Second-order bounds on the dipole moment μ_y of norbornene

Norbornene, C₇H₁₀, has the SMILES C1=CC2CCC1C2, whose order numbers its heavy atoms. The conformer taken has these (x, y, z) in Å and their images under x → −x: C1 (−0.67, 0.53, 1.39), C3 (1.13, −0.31, 0.21), C4 (0.78, 0.51, −1.08), C7 (0, −1.37, 0.18), H on C1 (−1.33, 1.12, 2.02), H on C3 (2.16, −0.68, 0.24), H on C4 (1.21, 1.52, −1.05), H on C4 (1.18, 0.01, −1.97), H on C7 (0, −1.98, −0.74), H on C7 (0, −2.02, 1.05). Ĥ is the Coulomb Hamiltonian of 8 electrons (44 more are frozen) in 8 orbitals: 15a′² 9a″² 10a″² 16a′² of Hartree–Fock (RHF) in cc-pVDZ, and the span of their 4 most occupied MP2 natural virtuals. Its rounded integrals define a finite-basis problem, not the continuum one. Energies are in Eh, with totals counted from E(RHF) = −270.881 Eh. The Fock levels are 15a′ −0.464, 9a″ −0.449, 10a″ −0.428 (28% on H), 16a′ −0.335, 11a″ 0.256, 17a′ 0.503, 12a″ 0.532 and 13a″ 0.631. Percentages are uncertified weights of orbitals on atoms (all H together) and, below, of vectors in excitations i → a of the RHF determinant (only the largest are listed).

ψ is the lowest of 900 ¹A′ states (in Cs), and A is the dipole moment μ_y, Σqy over all charges q, about the centre of nuclear charge (in D). Operators are projected on these states. Enclose ⟨A⟩ in ψ with a width quadratic in the error of the trial states φ: configuration interaction truncated by excitation rank. A sharp floor under the second level may be used. Bounds are rounded outwards. Widths are taken from the printed bounds; other table entries, intermediate steps and diagnostics use unrounded values.

As exceptions, shares of the width and ratios quoted in the text come from the printed numbers. The bound s on the sine of φ's angle to ψ is rounded up.

The one-electron matrix of A has the rounded eigenvalues −2.5, −2.19, −1.83, −1.21, −1.2, 0.55, 1.23, 3.83, and the frozen electrons add 3.59. Filling the unrounded ones from either end with 4 pairs gives A₋ = −11.9 ≤ A ≤ A₊ = 12.5. The second ¹A′ level (84% 10a″ → 11a″), rounded down, is β = 0.406. A verified Cholesky factorization of Ĥ − β plus a rank-one term proves that only ψ lies below it (this step needs the whole matrix, and is not timed below). Let E and a be the means in φ, r = (Ĥ − E)φ, σ = ‖r‖ and f = (A − a)φ. By Temple and Eckart, the sine of φ's angle to ψ is at most s = σ/√(σ² + (β − E)²).

For x ⊥ φ, subtracting [Ĥ, |x⟩⟨φ| − |φ⟩⟨x|] from A leaves ⟨A⟩ unchanged since ψ is an eigenstate (the hypervirial theorem). In φ, the mean becomes a′ = a − 2⟨r, x⟩ and the spread ρ = ‖f − Kx‖, where K is Ĥ − E projected off φ. Splitting ψ along and across φ then puts ⟨A⟩ between a′ ∓ 2sρ + s²(A∓ − a′ ∓ 2σ‖x‖), and solving Kx ≈ f removes the term linear in s.

CISDT has E = −0.0344 and σ = 0.03553, so s = 0.03553/√(0.03553² + 0.4404²) ≈ 0.0805. It has a = 0.025, ‖f‖ = 3.794 and ⟨r, f⟩ = −1.38×10⁻⁶. On f, K has mean 0.75774 and root mean square 0.76436, so the best multiple is x = (0.75774/0.76436²) f = 1.30 f, with ρ = 3.794×√(1 − (0.75774/0.76436)²) ≈ 0.498. With x minimizing ρ among m vectors f, Kf, …:
m | ms | ρ | ‖x‖ | a′ | 2sρ | lower | upper
0 | – | 3.79 | 0 | 0.025 | 0.610 | −0.7 | 0.8
1 | 2 | 0.498 | 4.92 | 0.025 | 0.0801 | −0.14 | 0.19
2 | 4 | 0.267 | 5.03 | 0.024 | 0.0430 | −0.10 | 0.15
4 | 8 | 0.0891 | 5.11 | 0.024 | 0.0143 | −0.07 | 0.13
8 | 12 | 0.00543 | 5.13 | 0.024 | 0.000873 | −0.06 | 0.11
16 | 18 | 2.95×10⁻⁵ | 5.13 | 0.024 | 4.75×10⁻⁶ | −0.06 | 0.11

At m = 8 the bounds are 0.024 − 0.000873 − 0.00647×(11.92 + 0.36) and 0.024 + 0.000873 + 0.00647×(12.48 + 0.36). The two terms in ρ are then 1.0% of the width, against 81% at m = 0. The last x is 26% 9a″ → 12a″, 21% 10a″ → 13a″ and 19% 10a″ → 12a″, and its largest contributions to a′ − a are −0.00043 (15a′² 16a′² → 11a″² 12a″ 13a″), −0.00033 (9a″² 16a′² → 11a″² 17a′²) and −0.00022 (9a″² 16a′² → 11a″² 13a″²).

Diagonalization gives 0.0237068, from which these errors are counted. Each row uses the first m within 15% of its best width, and the last column divides its width by 0.0364, the distance from RHF's 0.0601 to the uncertified true 0.0237 (A₋ or A₊ marks a bound no better than that):
φ | dimension | σ | s | error of a | of the last a′ | width at m = 0 | m used | lower | upper | relative width
RHF | 1 | 0.187 | 0.419 | 0.036 | 0.024 | 12 | 2 | −2.8 | 2.9 | 160
CISD | 81 | 0.0384 | 0.0869 | −0.00013 | 0.00034 | 1.6 | 8 | −0.07 | 0.13 | 5.5
CISDT | 289 | 0.0355 | 0.0805 | 0.0017 | 0.00033 | 1.5 | 8 | −0.06 | 0.11 | 4.7
CISDTQ | 611 | 0.00333 | 0.00755 | −3.0×10⁻⁵ | 8.7×10⁻⁷ | 0.13 | 8 | 0.0229 | 0.0245 | 0.044
CISDTQ5 | 819 | 0.00254 | 0.00576 | 7.1×10⁻⁶ | 6.9×10⁻⁷ | 0.089 | 8 | 0.02326 | 0.02417 | 0.025
CISDTQ56 | 891 | 0.000115 | 0.000261 | −2.4×10⁻⁷ | <10⁻⁸ | 0.0040 | 16 | 0.0237060 | 0.0237077 | 4.7×10⁻⁵

From CISD to CISDTQ56, s falls 330-fold, the plain width 400-fold and the corrected one 120000-fold. The RHF value, 0.06007002, is first excluded by CISDTQ, and CISDTQ56 proves that correlation in this space lowers ⟨A⟩ by 0.0363623 to 0.0363641 D. ⟨A⟩ is positive, as CISDTQ is the first to prove. Of the uncertified shift, −0.0364, changes of occupation (chiefly 15a′ −0.010, 9a″ −0.008, 16a′ −0.060, 11a″ +0.060 and 13a″ +0.007) supply −0.0093. The other −0.0271 is off-diagonal, A_pq times the density matrix, with its largest terms from 9a″–12a″ (2×1.47×(−0.00433) ≈ −0.013), 11a″–13a″ (2×0.662×(−0.00762) ≈ −0.010) and 15a′–17a′ (2×1.21×(−0.00233) ≈ −0.0056).